The spinless Salpeter equation for a particle of mass 1 in a harmonic trap with a Gaussian plug

In the continuum in three dimensions (ħ = c = 1), H = √(p² + 1) + V(r), with V = r²/2 + 5e^(−0.5r²). Bound the lowest level E for ℓ = 0, 1 and 3. Gaps are relative to the kinetic energy, without the rest mass.

Bounds are rounded outwards (lower ones down, upper ones up). Gaps and other percentages come from the printed numbers.

Two local substitutes for the root give lower bounds. One is Herbst's inequality, which in the sector ℓ is |p| ≥ C/r with C = 2Γ(ℓ/2 + 1)²/Γ(ℓ/2 + ½)². It's applied after √(p² + 1) ≥ s|p| + √(1 − s²) for any s in [0, 1]. The other uses that the square root is operator monotone: for any φ(r), 1 + p² ≥ M = 1 + φ′ + (2ℓ + 2)φ/r − φ², so H ≥ V + √M if M ≥ 0. From above, the root lies below each tangent (1 + p² + μ²)/(2μ), which gives a Schrödinger operator, and Ritz's method can take it exactly in momentum space. All bounds are proved in interval arithmetic. Brackets show the gap to the best bound on the other side.

For ℓ = 0, where the kinetic energy is about 0.410 (uncertified):
- With C = 2/π and s = 0.33, V + 0.33C/r ≥ 2.7258, with its minimum at r ≈ 1.8, and the mass adds about 0.9440, so E ≥ 3.669 (163%).
- φ = 11r/(25 + r²) gives M = 1 + 33/(25 + r²) − 143r²/(25 + r²)² and E ≥ 3.860 (116%), tightest at r ≈ 1.9.
- φ = 21r/(25 + r²) − r/√(1 + r²) gives M = 1 − 3/√(1 + r²) − r²/(1 + r²) + 63/(25 + r²) + r²/(1 + r²)^(3/2) + 42r²/((25 + r²)√(1 + r²)) − 483r²/(25 + r²)² and E ≥ 3.934 (98%), tightest at r ≈ 1.8.
- The best φ solves a Klein–Gordon problem: a validated node count shows 1 + p² ≥ max(4.273 − V, 0)², so E ≥ 4.273 (15%).
- The nonrelativistic tangent μ = 1 adds 1 to the level of p²/2 + V, at most 3.4612, so E ≤ 4.462 (46%).
- The tangent μ = 1.41 adds about 1.0596 to the level of p²/2.82 + V, at most 3.3273, so E ≤ 4.387 (28%).
- The radial function e^(−r) has ⟨V⟩ ≈ 3.63692 and ⟨p²⟩ = 1, so Jensen's inequality would put its kinetic term below 1.4143. Its momentum density, ∝ p²/(p² + 1)⁴, gives about 1.35812, so E ≤ 4.996 (176%).
- Polynomials of 4, 6 and 8 terms times e^(−4r) give E ≤ 4.6898, 4.3431 and 4.3355 (1.4 s).
So 4.273 ≤ E ≤ 4.3355, a gap of 15%. The last Ritz step gained 12% of that.

For ℓ = 1, where the kinetic energy is about 0.685 (uncertified):
- With C = π/2 and s = 0.65, V + 0.65C/r ≥ 3.1643, with its minimum at r ≈ 1.9, and the mass adds about 0.7599, so E ≥ 3.924 (97%).
- φ = 13r/(25 + r²) gives M = 1 + 65/(25 + r²) − 195r²/(25 + r²)² and E ≥ 4.180 (60%), tightest at r ≈ 1.9.
- The best φ gives E ≥ 4.545 (6.7%).
- The nonrelativistic tangent μ = 1 adds 1 to the level of p²/2 + V, at most 3.8469, so E ≤ 4.847 (44%).
- The tangent μ = 1.7 adds about 1.1441 to the level of p²/3.4 + V, at most 3.4886, so E ≤ 4.633 (13%).
- The radial function r e^(−1.4r) has ⟨V⟩ ≈ 3.4308 and ⟨p²⟩ = 1.96, so Jensen's inequality would put its kinetic term below 1.7205. Its momentum density, ∝ p⁴/(p² + 1.96)⁶, gives about 1.6500, so E ≤ 5.081 (78%).
- Polynomials of 4, 6 and 8 terms times r e^(−6r) give E ≤ 5.726, 4.764 and 4.591 (1.4 s).
So 4.545 ≤ E ≤ 4.591, a gap of 6.7%.

For ℓ = 3, where the kinetic energy is about 1.37 (uncertified):
- With C = 9π/8 and s = 0.87, V + 0.87C/r ≥ 4.212, with its minimum at r ≈ 2.0, and the mass adds about 0.493, so E ≥ 4.70 (45%).
- φ = 8r/(4 + r²) gives M = 1 + 72/(4 + r²) − 80r²/(4 + r²)² and E ≥ 4.89 (31%), tightest at r ≈ 2.1.
- φ = 4r/(4 + r²) + 12r/(25 + r²) gives M = 1 + 36/(4 + r²) + 108/(25 + r²) − 24r²/(4 + r²)² − 96r²/((25 + r²)(4 + r²)) − 168r²/(25 + r²)² and E ≥ 4.96 (26%), tightest at r ≈ 2.1.
- The best φ gives E ≥ 5.286 (1.8%).
- The nonrelativistic tangent μ = 1 adds 1 to the level of p²/2 + V, at most 5.1469, so E ≤ 6.147 (63%).
- The tangent μ = 2.4 adds about 1.4083 to the level of p²/4.8 + V, at most 3.9432, so E ≤ 5.352 (4.8%).
- The radial function r³ e^(−2.3r) has ⟨V⟩ ≈ 3.2182 and ⟨p²⟩ = 5.29, so Jensen's inequality would put its kinetic term below 2.5080. Its momentum density, ∝ p⁸/(p² + 5.29)¹⁰, gives about 2.4138, so E ≤ 5.632 (25%).
- Polynomials of 4, 6 and 8 terms times r³ e^(−6r) give E ≤ 5.7530, 5.3181 and 5.3109 (1.3 s).
So 5.286 ≤ E ≤ 5.3109, a gap of 1.8%. The last Ritz step gained 29% of that.

The step from ℓ = 0 to ℓ = 1 is therefore between 0.20 and 0.32.